The saturation field of a spin-½ Heisenberg strip with two sites, one triangle and one square per cell

Each cell n ∈ ℤ has spins aₙ and bₙ of length ½ (ħ = 1), and

H = H₀ − h Sᶻ_total, with H₀ = Σₙ [aₙ·bₙ − aₙ·aₙ₊₁ − aₙ·bₙ₊₁ − bₙ·aₙ₊₂].

Bracket h_sat, the least h at which the polarized state is a ground state.

Bounds and percentage ranges are rounded outwards (lower ends down, upper ends up), but values after ≈ are rounded to the nearest. Excesses come from the printed numbers.

The polarized state has ⟨H₀⟩ = 1/4 − 3 × 1/4 = −0.5 per cell. A magnon (one spin lowered by a step) of momentum k costs an eigenvalue of h + T, where the Hermitian matrix T has

T_aa = 1.5 − cos k, T_bb = 0.5, T_ab = 0.5 − 0.5 e^(ik) − 0.5 e^(−2ik).

With u = cos k, det(h + T) = h² − uh + 2h − 2u³ + u² + 1.5u − 0.5. This is h(h + 1) at k = 0 and h² + 3h + 1 at k = π. Over all k, the largest root in h occurs at k ≈ 0.600π. Below it a magnon lowers the energy, so h_sat ≥ h₁ = (−1 + √5)/4 ≈ 0.30902.

For each spin let ν = ½ − Sᶻ and β = S⁺. Then, summing the quadratic form over sites, H = const + β†(h + T)β + V, with

V = Σₙ [ν(aₙ)ν(bₙ) − ν(aₙ)ν(aₙ₊₁) − ν(aₙ)ν(bₙ₊₁) − ν(bₙ)ν(aₙ₊₂)].

Magnons attract through ν(aₙ)ν(aₙ₊₁), ν(aₙ)ν(bₙ₊₁) and ν(bₙ)ν(aₙ₊₂), so h₁ might not suffice.

N magnons that change H₀ by E prove h_sat ≥ −E/N. Each row below limits the span from the first magnon to the last, in sites ordered a₁, b₁, a₂, …, which cramps the larger N.

N | greatest span | states | momentum | mean span | h_sat ≥ | above h₁?
2 | 48 | 96 | 0.81π | 14.2 | 0.3064 | no
3 | 24 | 552 | 0.25π | 11.1 | 0.2945 | no
4 | 16 | 1120 | 0.19π | 9.1 | 0.2741 | no
5 | 12 | 990 | π | 8.7 | 0.2422 | no
6 | 12 | 1584 | π | 10.0 | 0.2206 | no

A matrix-product state of bond dimension 16 has ⟨H₀⟩ ≤ −0.83465 and ⟨Sᶻ⟩ ≥ 0.00000 per cell, which gives h_sat ≥ (−0.5 + 0.83465)/(1 − 0.00000) ≥ 0.3346.

From above, H is the sum of the translates of

K = (1/2) (a₂·b₂ + a₃·b₃) − a₂·a₃ − a₂·b₃ − b₁·a₃ − h[(1/2) (aᶻ₂ + aᶻ₃) + (1/3) (bᶻ₁ + bᶻ₂ + bᶻ₃)],

whose polarized state lies below all its states with 1, 2, 3 and 4 magnons beyond h ≈ 1.007, 0.596, 0.374 and 0.219 respectively (no larger number needs more than the highest of these), so h_sat ≤ 1.007. Longer runs of sites, and added terms that cancel between translates, give these upper bounds:

best cluster tried of each length | equal shares | best terms added | excess over 0.3346 | time
b₁…b₃ | 1.007 | 0.426 | 27% | 0.06 s
a₁…b₃ | 0.503 | 0.385 | 15% | 0.07 s
b₁…b₄ | 0.636 | 0.377 | 13% | 0.2 s
a₁…b₄ | 0.423 | 0.377 | 13% | 0.3 s
a₁…a₅ | 0.553 | 0.348 | 4.0% | 3 s

So 0.3346 ≤ h_sat ≤ 0.348, which exceeds h₁ by 8.2 to 12.7%. The lower bound comes from the matrix-product state, and the upper from the row a₁…a₅, by separate certificates that are not printed.

With coupling g on aₙ·aₙ₊₁ + aₙ·bₙ₊₁ + bₙ·aₙ₊₂, and 2, 3 and 4 magnons kept within spans of only 32, 16 and 10 sites, which can understate or hide their binding:

g | h₁ | reached at | from 2 to 4 magnons | best upper bound on a₁…b₄
−0.25 | 0.7798 | k ≈ 0.549π | 0.7961 (N = 2) | 0.8238
−0.5 | 0.6040 | k ≈ 0.577π | 0.6112 (N = 2) | 0.6627
−1.5 | 0.0413 | k ≈ 0.610π | no clear gain | 0.1221